Temple and Schur bounds for Fe₂Cr₂ as a square

Sites 1, 3 are Fe³⁺ (s = 5/2); sites 2, 4 are Cr³⁺ (s = 3/2). H = Σ J Sᵢ·Sⱼ over 4 bonds (model values, cm⁻¹):
J = 30 on 1–2
J = 26 on 1–4, 3–4
J = 20 on 2–3
Bound E(S), the lowest energy of total spin S, and find the ground state's spin.

Bounds are rounded outwards (lower ones down, upper ones up), and the squared elements w and the terms of Schur's sum are rounded up. Errors and differences come from the printed numbers.

With S(…) summing spins, H is H₀ = 26 S(1,3)·S(2,4) plus V = 4 S₁·S₂ − 6 S₂·S₃. If S(1,3) and S(2,4) have spins a and b, H₀ has Kambe's levels ε = −13 a(a+1) − 13 b(b+1) + 13 S(S+1). Piece by piece,
  4 S₁·S₂ ≥ −4×(3/2)×(5/2 + 1) = −21
  −6 S₂·S₃ ≥ −6×(3/2)×(5/2) = −22.5
So V ≥ −21 − 22.5 = −43.5.

By Weyl, a sector's nth level is at least its nth ε − 43.5; ρ is this bound for n = 2. Its first Kambe state has ⟨H⟩ = η ≥ E, where each bond of V adds J × projection factors × the dot product of the groups it joins. V's squared elements w to other states follow from 6j symbols, and only nonzero ones are listed. Temple gives E ≥ η − Σw/(ρ − η) if η < ρ. The Schur complement gives E ≥ L if L < ρ and Σ w/(ε − 43.5 − L) ≤ η − L.

S = 2, 14 multiplets: (a, b) = (5, 3) at ε = −468, (4, 3) at −338, (4, 2) at −260, (3, 3) at −234, …
  η = −468 + 4×(1/2)×(1/2)×(−18) − 6×(1/2)×(1/2)×(−18) = −459, and ρ = −381.5.
  To (4, 3) at −338: w = (4 + 6)²×11/24 < 45.84
  To (4, 2) at −260: w = (4 + 6)²×55/48 < 114.6
  Temple: E ≥ −459 − 160.44/77.5 ≥ −461.071.
  Schur: L = −460.313 works, as 45.84/78.813 + 114.6/156.813 ≤ 0.5817 + 0.7309 = 1.3126 ≤ 1.313.

S = 1, 10 multiplets: (a, b) = (4, 3) at ε = −390, (3, 3) at −286, (2, 3) at −208, (3, 2) at −208, …
  η = −390 + 4×(1/2)×(1/2)×(−15) − 6×(1/2)×(1/2)×(−15) = −382.5, and ρ = −329.5.
  To (3, 3) at −286: w = (4 + 6)²×15/28 < 53.58
  To (3, 2) at −208: w = (4 + 6)²×15/7 < 214.3
  Temple: E ≥ −382.5 − 267.88/53 ≥ −387.555.
  Schur: L = −385.069 works, as 53.58/55.569 + 214.3/133.569 ≤ 0.9643 + 1.6045 = 2.5688 ≤ 2.569.

S = 3, 15 multiplets: (a, b) = (5, 3) at ε = −390, (5, 2) at −312, (4, 3) at −260, (4, 2) at −182, …
  η = −390 + 4×(1/2)×(1/2)×(−15) − 6×(1/2)×(1/2)×(−15) = −382.5, and ρ = −355.5.
  To (5, 2) at −312: w = (4 − 6)²×9/8 = 4.5
  To (4, 3) at −260: w = (4 + 6)²×25/24 < 104.2
  To (4, 2) at −182: w = (4 + 6)²×11/12 < 91.67
  Temple: E ≥ −382.5 − 200.37/27 ≥ −389.922.
  Schur: L = −384.518 works, as 4.5/29.018 + 104.2/81.018 + 91.67/159.018 ≤ 0.1551 + 1.2862 + 0.5765 = 2.0178 ≤ 2.018.

Diagonalization certifies −459.93343 ≤ E(2) ≤ −459.93342. Errors from that upper end, relative to η − E ≈ −459 + 459.93342 = 0.93342, with Schur and Ritz keeping the lowest Kambe states exactly:
  Weyl: ≥ −511.5 (5524%)
  Temple: ≥ −461.071 (122%)
  1 state: ≥ −460.313 (41%), ≤ −459 (100%)
  2 states: ≥ −460.104 (18%), ≤ −459.358 (62%)
  3 states: ≥ −459.9349 (0.16%), ≤ −459.9248 (0.92%)
  6 states: ≥ −459.93382 (0.043%), ≤ −459.9306 (0.30%)
  9 states: ≥ −459.93343 (<0.01%), ≤ −459.93339 (<0.01%)
With the true second level, about −333.7, in place of ρ, Temple's formula would give −459 − 160.44/125.3 ≈ −460.280, an error of 37%.

For other spins Weyl gives E(0) ≥ −355.5 from (3, 3), E(4) ≥ −329.5 from (5, 3), E(5) ≥ −199.5 from (5, 3), and no less for the rest. So S = 2 is lowest, by between −385.069 + 459.93342 = 74.86442 and −382.5 + 459.93343 = 77.43343 cm⁻¹.